Two protons and two neutrons in the 0g9/2 shell with a delta force: bounds on the lowest I = 3, T = 0 level

Two protons and two neutrons occupy one j = 9/2 orbit, a finite basis of 20 states, as in the simplest model of ⁸⁴Mo on a ⁸⁰Zr core. In MeV,
H = −2 n₀ − 2.06 n₁ − 0.48 n₂ − 0.9 n₃ − 0.25 n₄ − 0.73 n₅ − 0.15 n₆ − 0.8 n₇ − 0.08 n₈ − 1.45 n₉,
where n_J counts the pairs of angular momentum J = 0, …, 9 (isospin 1 for even J, 0 for odd). The pair energies are those of an attractive contact force whose spin-triplet strength is 2 times its singlet strength, scaled and rounded. Bound E, the lowest of the two levels with total spin I = 3 and isospin T = 0.

Bounds are rounded outwards (lower ones down, upper ones up), and the certificate's collected terms down. Gaps and percentages come from the printed numbers.

⟨H⟩ depends only on the mean n_J ≥ 0, so minimizing it under any conditions that every state obeys bounds E from below. There are 4·3/2 = 6 pairs, so E ≥ 6·(−2.06) = −12.36. Written as a sum over pairs, T² fixes Y = n₀ + n₂ + n₄ + n₆ + n₈ at T(T + 1)/2 + 3·4·2/8 = 3. Likewise I² fixes X = 2 n₁ + 6 n₂ + 12 n₃ + 20 n₄ + 30 n₅ + 42 n₆ + 56 n₇ + 72 n₈ + 90 n₉ at I(I + 1) + 4·2·j(j + 1) = 12 + 198 = 210. These sum rules give −10.77, at n₀ = 3, n₁ = 15/22 and n₉ = 51/22.

The square of the rank-k multipole operator (k = 2, …, 9) can't be negative. Recoupled into pairs, it is G_k = 4 + 2 Σ R_k(J) n_J ≥ 0, with R_k(J) = −10(−1)^J{9/2 9/2 J; 9/2 9/2 k} (a 6j symbol). The isovector one (k ≥ 1) is G′_k = 12 + 2 (Σ_(J even) − 3 Σ_(J odd)) R_k(J) n_J ≥ 0. The SO(5) quasi-spin Casimir gives n₀ = [(4 − v)(22 − v)/4 + t(t + 1)]/10 at seniority v and reduced isospin t. State counting allows (v, t) = (4, 0), so n₀ = 0.

Of these 18 inequalities the minimum violates six. Each step imposes the violated one that raises the bound most. Only the closest runners-up are named, and bounds come from the unrounded minima.
1. Imposing n₀ ≤ 0 gives E ≥ −6.50, at n₁ = 3, n₂ = 2/11 and n₈ = 31/11. In its place, G₅ (which was −2.3) would give −9.39, G₃ (which was −1.7) would give −9.68 and G₇ (which was −1.8) would give −9.87.
2. G₃ = 4 − (6006 n₀ + 4550 n₁ + 2093 n₂ − 555 n₃ − 2429 n₄ − 2709 n₅ − 1120 n₆ + 1568 n₇ + 2940 n₈ − 1764 n₉)/3003 is −3.43 there. Imposing G₃ ≥ 0 gives E ≥ −6.39, at n₁ ≈ 1.62, n₂ ≈ 2.03, n₈ ≈ 0.972 and n₉ ≈ 1.38. In its place, G′₂ (which was −4.6) would give −6.41, G′₉ (which was −2.9) would give −6.43 and G′₄ (which was −1.2) would give −6.48.
Now all 18 hold. For a certificate, subtract the conditions with rounded multipliers, collect terms, and give all 6 pairs the lowest coefficient:
H ≥ H − 1.443 (−n₀) − 0.03093 G₃ − 1.53 (Y − 3) − 0.006193 (X − 210)
≥ 5.766 − 2.026 n₀ − 2.026 n₁ − 2.026 n₂ − 0.981 n₃ − 1.929 n₄ − 0.944 n₅ − 1.952 n₆ − 1.131 n₇ − 2.026 n₈ − 2.026 n₉
≥ 5.766 − 6·2.026 ≥ −6.39.
Leaving out one group at a time, the linear program falls to −9.21 without seniority and to −6.41 without the odd-rank G_k, and can spare the G′_k or the even-rank G_k.

Trial states in this sector bound E from above. One of greatest G₂, with n_J ≈ 0, 0.30, 1.15, 0.51, 1.47, 0.22, 0.35, 0.99, 0.03, 0.98, gives E ≤ −4.42. The best I = 3, T = 0 vector in 124 determinants (80 ms), with n_J ≈ 0, 0.65, 0.71, 0.69, 1.20, 0.08, 0.79, 0.81, 0.30, 0.77, gives E ≤ −4.56. The best vector's excess of 1.83 MeV over −6.39 comes from the certificate's terms (multiplier times value in the unrounded state), led by 0.895·0.813 for n₇ (40%), 1.045·0.687 for n₃ (39%), 0.097·1.20 for n₄ (6%), 0.03093·3.71 for G₃ (6%) and 1.082·0.0782 for n₅ (5%).

For O of the form a†a†a† (T1) or a†a†a (T2), the three-body terms of O†O + OO† ≥ 0 cancel, which leaves 49 matrix conditions on the n_J, of size ≤ 10. Step 2 violates 15, above all T2 at rank 3/2 and isospin 1/2. That one implies −55 n₀ − 64 n₁ − 5 n₂ + 88 n₃ + 85 n₄ + 83 n₅ + 58 n₆ − 8 n₇ − 24 n₈ + 60 n₉ ≥ 0, where step 2 has −54, and this cut alone gives −6.36. With all 49, a minimum (uncertified) has n_J ≈ 0, 1.34, 1.91, 0.00, 0.35, 0.18, 0.00, 0.09, 0.75, 1.39.
conditions | E ≥ | gap | time
sum rules | −10.77 | 314% | <1 ms
linear program | −6.39 | 92% | 2 ms
+ T1 | −6.39 | 92% | 20 ms
+ T2 | −6.05 | 75% | 70 ms
Gaps to the upper bound are shares of the 1.98 MeV spread of the pair energies. So −6.05 ≤ E ≤ −4.56 MeV, with the lower bound from the T2 row, whose own certificate isn't printed.

Nearby spins have these numbers of levels, two lower bounds and upper bound.
I | levels | linear program | + T1, T2 | E ≤
0 | 3 | −9.15 | −8.53 | −8.41
2 | 6 | −8.16 | −8.11 | −7.37
3 | 2 | −6.39 | −6.05 | −4.56
4 | 7 | −8.07 | −8.02 | −6.66
5 | 4 | −6.28 | −5.98 | −4.54
6 | 7 | −7.94 | −7.86 | −6.20
7 | 4 | −6.12 | −5.87 | −4.55
8 | 7 | −7.75 | −7.62 | −6.02
The lowest T = 0 level lies at or below −8.41. Run on all 15 possible spins, listed or not, the linear program proves that it has I = 0, the least bound among the rest being −8.16 at I = 2.